Exact dimer ground states of a spin-½ chain with one dimer and a lone spin per cell

Each cell n ∈ ℤ has spins aₙ, bₙ and cₙ of length ½ (ħ = 1), in that order. With Tₙ = aₙ + bₙ,

H = D + λV, D = Σₙ 0.5 Tₙ², V = Σₙ [bₙ·Tₙ₊₁ + cₙ·Tₙ₊₁ − aₙ₊₁·Tₙ].

Singlets on these dimers have energy 0. Bracket the range −λ₋ ≤ λ ≤ λ₊ in which no state is lower.

Bounds are rounded outwards (lower ones down, upper ones up), but values after ≈ are rounded to the nearest. Percentages come from the printed bounds.

If C is a spin, or a sum of spins, outside a dimer of total spin T, and has length at most ℓ, then −r T²/2 ≤ C·T ≤ ℓ T²/2, with r = 1 for ℓ = ½ and ℓ + 1 otherwise, the triplet being the worst case. H ≥ 0 as long as each dimer's term in D pays for its terms in λV.

For λ > 0, the terms of V, grouped by dimer, obey (bₙ₋₁ + cₙ₋₁)·Tₙ − aₙ₊₁·Tₙ ≥ −(2 + 1/2) Tₙ²/2, so λ₊ ≥ 2/5. H is also the sum of the translates of

0.35 T₂² + 0.15 T₃² + λ[0.45 b₁·T₂ + 0.55 b₂·T₃ + 0.6 c₁·T₂ + 0.4 c₂·T₃ − a₃·T₂],

which on b₁…b₃ first turns negative at |λ| = 0.4740 for total spin ½, 0.5772 for 3/2 and 1.4049 for 5/2 (and no sooner for any other), so λ₊ ≥ 0.474.

Any state with ⟨λV⟩ < 0 wins once |λ| > ⟨D⟩/|⟨V⟩|. Trial states that gained little or nothing are left out. As a product state that repeats every two cells, couple b₁ with b₂ to a singlet, so that ⟨b₁·b₂⟩ = −3/4; likewise c₁ with a₂; likewise c₂ with a₃. Per cell this has ⟨D⟩ = 3/4 and ⟨V⟩ = −9/8, so λ₊ ≤ 2/3. The best state of a finite run, with singlets and unpolarized lone spins elsewhere, gives λ₊ ≤ 0.6181 on c₁…b₃ (total spin 0), 0.5807 on a₁…b₃ (0), 0.5665 on c₁…b₄ (½), 0.5508 on a₁…b₄ (½) and 0.5464 on c₁…b₅ (1). Matrix-product states of bond dimension χ give λ₊ ≤ 0.32047/0.59403 ≤ 0.5395 (χ = 8), 0.26128/0.49186 ≤ 0.5313 (χ = 16) and 0.25545/0.48160 ≤ 0.5305 (χ = 32). Sharing each term among its copies in a cluster, equally or optimally, gives these lower bounds on λ₊:

best cluster tried of each length | equal shares | optimized | short of 0.5305 by | time
a₁…b₂ | 0.379 | 0.438 | 17% | 0.02 s
b₁…a₃ | 0.438 | 0.438 | 17% | 0.02 s
b₁…b₃ | 0.401 | 0.474 | 11% | 0.04 s
a₁…b₃ | 0.387 | 0.483 | 9.0% | 0.07 s
c₁…b₄ | 0.456 | 0.489 | 7.8% | 0.09 s
b₁…b₄ | 0.425 | 0.500 | 5.7% | 0.2 s
a₁…b₄ | 0.413 | 0.502 | 5.4% | 0.9 s
c₁…b₅ | 0.467 | 0.505 | 4.8% | 4 s

So 0.505 ≤ λ₊ ≤ 0.5305. The lower bound comes from the row c₁…b₅, and the upper from the state with χ = 32, by separate certificates that are not printed.

For λ < 0, the terms of −V, grouped by dimer, obey aₙ₊₁·Tₙ − (bₙ₋₁ + cₙ₋₁)·Tₙ ≥ −(1 + 1) Tₙ²/2, so λ₋ ≥ 1/2. H is also the sum of the translates of

0.075 T₁² + 0.275 T₂² + 0.15 T₃² + λ[0.5 b₁·T₂ + 0.5 b₂·T₃ + 0.5 c₁·T₂ + 0.5 c₂·T₃ − 0.45 a₂·T₁ − 0.55 a₃·T₂],

which on a₁…b₃ first turns negative at |λ| = 0.8971 for total spin 0, 0.6393 for 1, 0.5961 for 2 and 0.6825 for 3 (and no sooner for any other), so λ₋ ≥ 0.596.

As a product state that repeats every two cells, couple b₁ + a₂ (spin 1) with a₁ to total spin ½, pointing up, so that, for example, ⟨a₁·b₁⟩ = −1/2, ⟨bᶻ₁⟩ = 1/3 and ⟨aᶻ₁⟩ = −1/6; point c₁, b₂, c₂ up. Per cell this has ⟨D⟩ = 7/12 and ⟨V⟩ = 25/36, so λ₋ ≤ 21/25 ≈ 0.8400. Finite runs give λ₋ ≤ 0.7707 on a₁…b₃ (total spin 2), 0.7371 on c₁…b₄ (5/2), 0.7037 on a₁…b₄ (5/2) and 0.6919 on c₁…b₅ (3). Matrix-product states give λ₋ ≤ 0.60544/0.88820 ≤ 0.6817 (χ = 4), 0.44197/0.67225 ≤ 0.6575 (χ = 8), 0.28817/0.44394 ≤ 0.6492 (χ = 16) and 0.27329/0.42148 ≤ 0.6485 (χ = 32). The shares printed above for a₁…b₃ are rounded, so its optimized bound below is higher. Clusters give these lower bounds on λ₋:

best cluster tried of each length | equal shares | optimized | short of 0.6485 by | time
a₁…b₂ | 0.514 | 0.540 | 17% | 0.02 s
c₁…b₃ | 0.547 | 0.547 | 16% | 0.02 s
a₁…a₃ | 0.414 | 0.557 | 14% | 0.03 s
a₁…b₃ | 0.513 | 0.597 | 7.9% | 0.05 s
c₁…b₄ | 0.552 | 0.600 | 7.5% | 0.08 s
b₁…b₄ | 0.548 | 0.601 | 7.3% | 0.2 s
a₁…b₄ | 0.527 | 0.616 | 5.0% | 0.7 s
c₁…b₅ | 0.563 | 0.618 | 4.7% | 4 s

So 0.618 ≤ λ₋ ≤ 0.6485. The lower bound comes from the row c₁…b₅, and the upper from the state with χ = 32, by separate certificates that are not printed.